Quantum free energy of a cubic–quartic well at T = 2

With ħ and Boltzmann's constant 1, H = p²/2 + V on the whole line, and V = x⁴ − 6x³ + (37/4)x². Bound F = −T ln Z, where Z = tr e^(−H/T).

Bounds are rounded outwards (lower ones down, upper ones up), and the gaps between them come from the printed numbers, unless stated otherwise.

Take a Gaussian state centred at 1/6 with variances 1/6 in x and 5/2 in p. By Wick, ⟨x⁴⟩ = 145/1296, ⟨x³⟩ = 19/216 and ⟨x²⟩ = 7/36, so ⟨H⟩ = 5/4 + 145/1296 − 19/36 + 259/144 = 853/324. The variances' product is (n + ½)² = 5/12, and that Bose occupation n gives the entropy S = (n + 1)ln(n + 1) − n ln n ≈ 0.4361. Any state has ⟨H⟩ − TS ≥ F (Gibbs–Bogoliubov), so F ≤ 1.7606.

Oscillator states |n⟩ of frequency 19/5 about 1/5 have ⟨H⟩ ≈ 0.103878n² + 3.55388n + 2.10054, whose lowest values are 2.101, 5.758, 9.624, 13.697, 17.978. By Peierls's inequality their Boltzmann factors sum to at most Z, so all those with n ≤ 39 together give F ≤ 1.7573.

From below, V = (7/12)x² − x − 1/36 + P with P = (x² − 3x − 1/6)² ≥ 0. Dropping P lowers every level, and leaves a harmonic well with floor −115/252 at 6/7 and ω² = 7/6. The floor plus T ln(2 sinh(ω/2T)), about −0.45635 − 1.20790, gives F ≥ −1.6643.

Golden–Thompson, tr e^(A+B) ≤ tr e^A e^B, puts F above its classical value: Z ≤ √(T/2π) ∫e^(−V/T). The first factor is 0.5642, and interval arithmetic puts the integral at most 1.25068, so F ≥ 0.6973. Keeping ω²(x − 1)²/2 with the kinetic energy, for ω = 1, Mehler's kernel gives Z ≤ √(ω/(2π sinh(ω/T))) ∫exp((κ(x − 1)² − V)/T) with κ = ω²/2 − Tω tanh(ω/2T) ≈ 0.01016. The first factor is 0.55265, and with κ unrounded the integral is at most 1.26033, so F ≥ 0.7233.

Jensen's inequality for paths about their centroid (Feynman–Hibbs) smears V with variance 1/(12T) = 1/24 into x⁴ − 6x³ + (19/2)x² − (3/4)x + 25/64. The same formula then bounds Z from below, with an integral of at least 1.08365, so F ≤ 0.9841. Binding paths to their centroid with frequency ω = 4 (Feynman–Kleinert) cuts the variance to v = (T/ω²)(u coth u − 1) ≈ 0.03913, where u = ω/2T, and adds T ln(sinh u/u) − ω²v/2 ≈ 0.00984. The potential is then about x⁴ − 6x³ + 9.485x² − 0.7043x + 0.3764. Unrounded, it gives an integral of at least 1.08744, so F ≤ 0.9771.

Another split, picked for its gap in a larger basis, is V = (21/4)x² − 15x − 25/4 + P with P = (x² − 3x − 5/2)². Now keep P, and let Π project on the harmonic well's lowest states. The levels of ΠHΠ bound F from above. Replacing P by the smaller PΠ(ΠPΠ)⁻¹ΠP (Bazley–Fox) bounds it from below, and changes only finitely many harmonic levels, so the rest sum exactly. Gaps are relative to the estimated mean energy above V's minimum, Δ ≈ 3.30.
states | F ≥ | F ≤ | gap/Δ | time
2 | −9.409 | 4.617 | 425% | <0.01 s
4 | −3.586 | 2.659 | 189% | <0.01 s
6 | 0.156 | 1.473 | 40% | <0.01 s
8 | 0.921 | 1.041 | 3.6% | <0.01 s
12 | 0.9705 | 0.9734 | 0.088% | <0.01 s
16 | 0.971184 | 0.971264 | 0.0024% | <0.01 s
24 | 0.9711994 | 0.9711996 | 6.1×10⁻⁶% | <0.01 s
With 12 states the first levels lie in [2.0314, 2.0322], [3.9711, 3.9722], [5.403, 5.410], [6.940, 6.945], [8.80, 8.84]. With the first split, 12 states would leave an unrounded gap of 3.0% of Δ. That split's harmonic bound beats the first row's lower bound.

These are the bounds on F over a range of temperatures, with each simple method's parameters chosen anew.
T | harmonic: F ≥ | classical: F ≥ | Mehler: F ≥ | 24 states | Gaussian: F ≤ | Peierls: F ≤ | Hibbs: F ≤ | Kleinert: F ≤
8 | −15.008 | −10.051 | −10.030 | [−9.981, −9.976] | −8.212 | −8.980 | −9.978 | −9.978
4 | −5.516 | −2.130 | −2.106 | [−1.999, −1.998] | −0.430 | −1.050 | −1.996 | −1.996
2 | −1.665 | 0.697 | 0.723 | [0.971, 0.972] | 1.761 | 1.758 | 0.985 | 0.978
1 | −0.219 | 1.294 | 1.341 | [1.860, 1.861] | 2.050 | 2.049 | 1.938 | 1.878
1/2 | 0.247 | 1.059 | 1.168 | [2.020, 2.021] | 2.067 | 2.067 | 2.372 | 2.050